Casimir bounds for spins 5/2 on a trivalent cage of 4 quadrilaterals, 4 pentagons and 2 hexagons

All 16 sites have spin s = 5/2. H = Σ J Sᵢ·Sⱼ over 24 bonds:
J = 1 on the path 1–2–…–16, 1–6, 1–8, 2–16, 3–14, 4–13, 5–11, 7–10, 9–16, 12–15
Bound E₀, the lowest of its 2.8×10¹² energies, by splitting H into solvable pieces.

Bounds are rounded outwards (lower ones down, upper ones up). Gaps, the slack and its shares come from the printed numbers.

If H is a sum of pieces, E₀ is at least the sum of their lowest eigenvalues. S(A) sums the spins on the sites A, so S(A)² = Σ s(s+1) + 2Σ Sᵢ·Sⱼ. Two such spins of sizes a and b, coupled to c (written a ⊗ b → c), have S(A)·S(B) = [c(c+1) − a(a+1) − b(b+1)]/2. Images are under the 8 symmetries generated by (1 3)(4 6)(7 13)(8 14)(9 15)(10 12), (1 4)(2 5)(3 6)(7 14)(8 13)(9 12)(10 15)(11 16) and (1 9)(2 16)(3 15)(4 12)(5 11)(6 10).

Minimizing each bond, E₀ ≥ −24×(5/2)×(5/2 + 1) = −210. That would need S₁·S(2,6,8) = −3×8.75 = −26.25, below its minimum −21.25.

A star is a site with some of its neighbours. A linear program shares the couplings among stars:
  0.5 S₁·S(2,6,8) ≥ −0.5×(5/2)×(15/2 + 1) = −10.625 [8 images]
  0.5 S₂·S(1,3,16) ≥ −0.5×(5/2)×(15/2 + 1) = −10.625; likewise S₅·S(4,6,11), S₁₁·S(5,10,12) and S₁₆·S(2,9,15)
  0.5 S₇·S(6,8,10) ≥ −0.5×(5/2)×(15/2 + 1) = −10.625; likewise S₈·S(1,7,9), S₁₃·S(4,12,14) and S₁₄·S(3,13,15)
Pairs in several pieces get their full J: 2×0.5 = 1 on 1–2, 1–6, 1–8, 2–16, 7–8 (and pairs equivalent by symmetry). So E₀ ≥ −8×10.625 − 4×10.625 − 4×10.625 = −170. Bicliques such as S(1,7)·S(6,8) gain nothing.

S(A)², S(B)² and S(A)·S(B) commute, so mixed pieces are solvable too, bonded or not:
  −(1/25) S(1,2,8)·S(6,9,16) + (3/200) S(1,2,8)² + (1/40) S(6,9,16)² is least at 1/2 ⊗ 1/2 → 1: −(1/25)×(1/4) + (3/200)×(3/4) + (1/40)×(3/4) = 1/50 [8 images]
  −(1/20) S(1,8)·S(9,10,16) + (3/100) S(1,8)² + (3/200) S(9,10,16)² is least at 5 ⊗ 15/2 → 25/2: −(1/20)×(75/2) + (3/100)×30 + (3/200)×(255/4) = −3/160 [8 images]
  −(1/20) S(2,16)·S(1,6,8) + (3/100) S(2,16)² + (3/200) S(1,6,8)² is least at 5 ⊗ 15/2 → 25/2: −(1/20)×(75/2) + (3/100)×30 + (3/200)×(255/4) = −3/160 [8 images]
  (12/25) S₁·S(2,6,8) + (2/25) S(2,6,8)² is least at 5/2 ⊗ 15/2 → 5: (12/25)×(−85/4) + (2/25)×(255/4) = −51/10 [8 images]
  (23/50) S₂·S(1,3,16) + (9/100) S(1,3,16)² is least at 5/2 ⊗ 11/2 → 3: (23/50)×(−65/4) + (9/100)×(143/4) = −1703/400 [4 images]
  (49/100) S₇·S(6,8,10) + (9/100) S(6,8,10)² is least at 5/2 ⊗ 13/2 → 4: (49/100)×(−75/4) + (9/100)×(195/4) = −24/5 [4 images]
  −(9/50) S₁·S₃ ≥ −(9/50)×(5/2)×(5/2) = −9/8; likewise S₄·S₆, S₉·S₁₅ and S₁₀·S₁₂
  −(1/10) S₁·S₅ ≥ −(1/10)×(5/2)×(5/2) = −5/8; likewise S₂·S₄, S₂·S₆, S₃·S₅, S₉·S₁₁, S₁₀·S₁₆, S₁₁·S₁₅ and S₁₂·S₁₆
  −(7/25) S₁·S₇ ≥ −(7/25)×(5/2)×(5/2) = −7/4; likewise S₃·S₁₃, S₄·S₁₄, S₆·S₈, S₇·S₉, S₈·S₁₀, S₁₂·S₁₄ and S₁₃·S₁₅
  (1/50) S₇·S₈ ≥ −(1/50)×(5/2)×(5/2 + 1) = −7/40; likewise S₁₃·S₁₄
Pairs in several pieces get their full J: 12/25 + 23/50 + 1/20 + 2×3/100 − 1/20 = 1 on 1–2; 9/50 − 9/50 = 0 on 1–3; 4/25 + 3/100 − 1/25 − 1/20 − 1/10 = 0 on 1–5; 2×12/25 + 4×3/100 − 2×1/25 = 1 on 1–6; 9/50 + 4/25 + 3/100 − 1/25 − 1/20 − 7/25 = 0 on 1–7; 49/100 + 12/25 + 3/50 + 2×3/100 − 1/25 − 1/20 = 1 on 1–8; 9/50 − 2×1/25 − 2×1/20 = 0 on 1–9, 1–16; 2×1/20 − 2×1/20 = 0 on 1–10; 1/20 − 1/20 = 0 on 1–11; 4/25 + 3/100 − 1/25 − 3×1/20 = 0 on 2–8; 2×23/50 + 4×3/50 − 4×1/25 = 1 on 2–16; 2×49/100 + 1/50 = 1 on 7–8 (and pairs equivalent by symmetry). Subtract the squares' s(s+1) terms, (168/25)×(35/4) = 294/5. So E₀ ≥ 8×1/50 − 8×3/160 − 8×3/160 − 8×51/10 − 4×1703/400 − 4×24/5 − 4×9/8 − 8×5/8 − 8×7/4 − 2×7/40 − 294/5 = −7991/50.

Any state's mean energy bounds E₀ from above. A collinear state with 2, 4, 6, 8, 10, 12, 14, 16 down frustrates 2–16, 5–11 and gives −22×6.25 + 2×6.25 = −125. In a coupled state Sᵢ acts as gᵢS(A) (projection theorem), with g = 1 at first. Joining A to B adds the energy K times the product S(A)·S(B), where K = Σ J gᵢgⱼ over the bonds between them:
  Align S(1,3,5) to 15/2: g = 1/3.
  Align S(4,6,8,14) to 10: g = 1/4.
  Align S(7,9,13,15) to 10: g = 1/4.
  Align S(10,12,16) to 15/2: g = 1/3.
  S(10,12,16) with S₁₁, 15/2 ⊗ 5/2 → 5: product (30 − 63.75 − 8.75)/2 = −21.25, K = 2×1×(1/3) = 2/3, energy −85/6; g scales by (63.75 − 21.25)/30 = 17/12 and −5/12.
  S(7,9,13,15) with S(10,11,12,16), 10 ⊗ 5 → 5: product (30 − 110 − 30)/2 = −55, K = 6×1×(1/4)×(17/36) = 17/24, energy −935/24; g scales by (110 − 55)/30 = 11/6 and −5/6.
  S(4,6,8,14) with S(7,9…13,15,16), 10 ⊗ 5 → 5: product (30 − 110 − 30)/2 = −55, K = 6×1×(1/4)×(11/24) = 0.6875, energy −37.8125; g scales by (110 − 55)/30 = 11/6 and −5/6.
  S₂ with S(4,6…16), 5/2 ⊗ 5 → 15/2: product (63.75 − 8.75 − 30)/2 = 12.5, K = 1×(425/1296) = 425/1296, energy 10625/2592; g scales by (8.75 + 12.5)/63.75 = 1/3 and 2/3.
  S(1,3,5) with S(2,4,6…16), 15/2 ⊗ 15/2 → 0: product (0 − 63.75 − 63.75)/2 = −63.75, K = 2×1×(1/3)×(1/3) + 6×1×(11/36)×(1/3) + 1×(−125/648)×(1/3) = 1495/1944, energy −127075/2592.
So E₀ ≤ −85/6 − 935/24 − 37.8125 + 10625/2592 − 127075/2592 = −11005/81, with S = 0.

method | certified E₀ | relative gap to −146.47
24 bonds | ≥ −210.00 | 43%
+ 64 stars | ≥ −170.00 | 16%
+ 4 bicliques | ≥ −170.00 | 16%
62 pieces as above | ≥ −159.82 | 9.1%
best mixed pieces found on pairs, ≤ 6 connected sites, stars or bicliques (0.2 s) | ≥ −158.84 | 8.4%
SDP, ⟨O†O⟩ ≥ 0 for O linear in the spins (23 moments, <0.1 s) | ≥ −182.67 | 25%
SDP, O quadratic (1021 moments, 3 s) | ≥ −148.33 | 1.3%
collinear | ≤ −125.00 | 15%
coupled | ≤ −135.86 | 7.2%
matrix-product state (80 multiplets kept, S = 0, 6 s) | ≤ −146.47 | 0

Uncertified ⟨Sᵢ·Sⱼ⟩, averaged over images, in the matrix-product state (coupled state in brackets): −6.19 (−6.79) on 1–2, −6.94 (−6.49) on 1–6, −6.12 (−6.40) on 1–8, −3.05 (4.10) on 2–16, −7.07 (−6.30) on 7–8. The last split's slack, −146.47 + 159.82 = 13.35, divides among its pieces by how far their means in that state (from unrounded correlations) exceed their minima:
piece | mean | minimum | share with images
−0.04 S(1,2,8)·S(6,9,16) + 0.015 S(1,2,8)² + 0.025 S(6,9,16)² | 0.33 | 0.02 | 19%
−0.28 S₁·S₇ | −1.50 | −1.75 | 15%
−0.05 S(2,16)·S(1,6,8) + 0.03 S(2,16)² + 0.015 S(1,6,8)² | 0.23 | −3/160 | 15%
−0.05 S(1,8)·S(9,10,16) + 0.03 S(1,8)² + 0.015 S(9,10,16)² | 0.21 | −3/160 | 14%
0.46 S₂·S(1,3,16) + 0.09 S(1,3,16)² | −3.87 | −4.2575 | 12%
0.48 S₁·S(2,6,8) + 0.08 S(2,6,8)² | −4.95 | −5.1 | 9%
−0.1 S₁·S₅ | −0.51 | −0.625 | 7%
0.49 S₇·S(6,8,10) + 0.09 S(6,8,10)² | −4.60 | −4.8 | 6%
−0.18 S₁·S₃ | −1.01 | −1.125 | 3%
0.02 S₇·S₈ | −0.141 | −0.175 | 1%
Rounding makes the shares total 101%.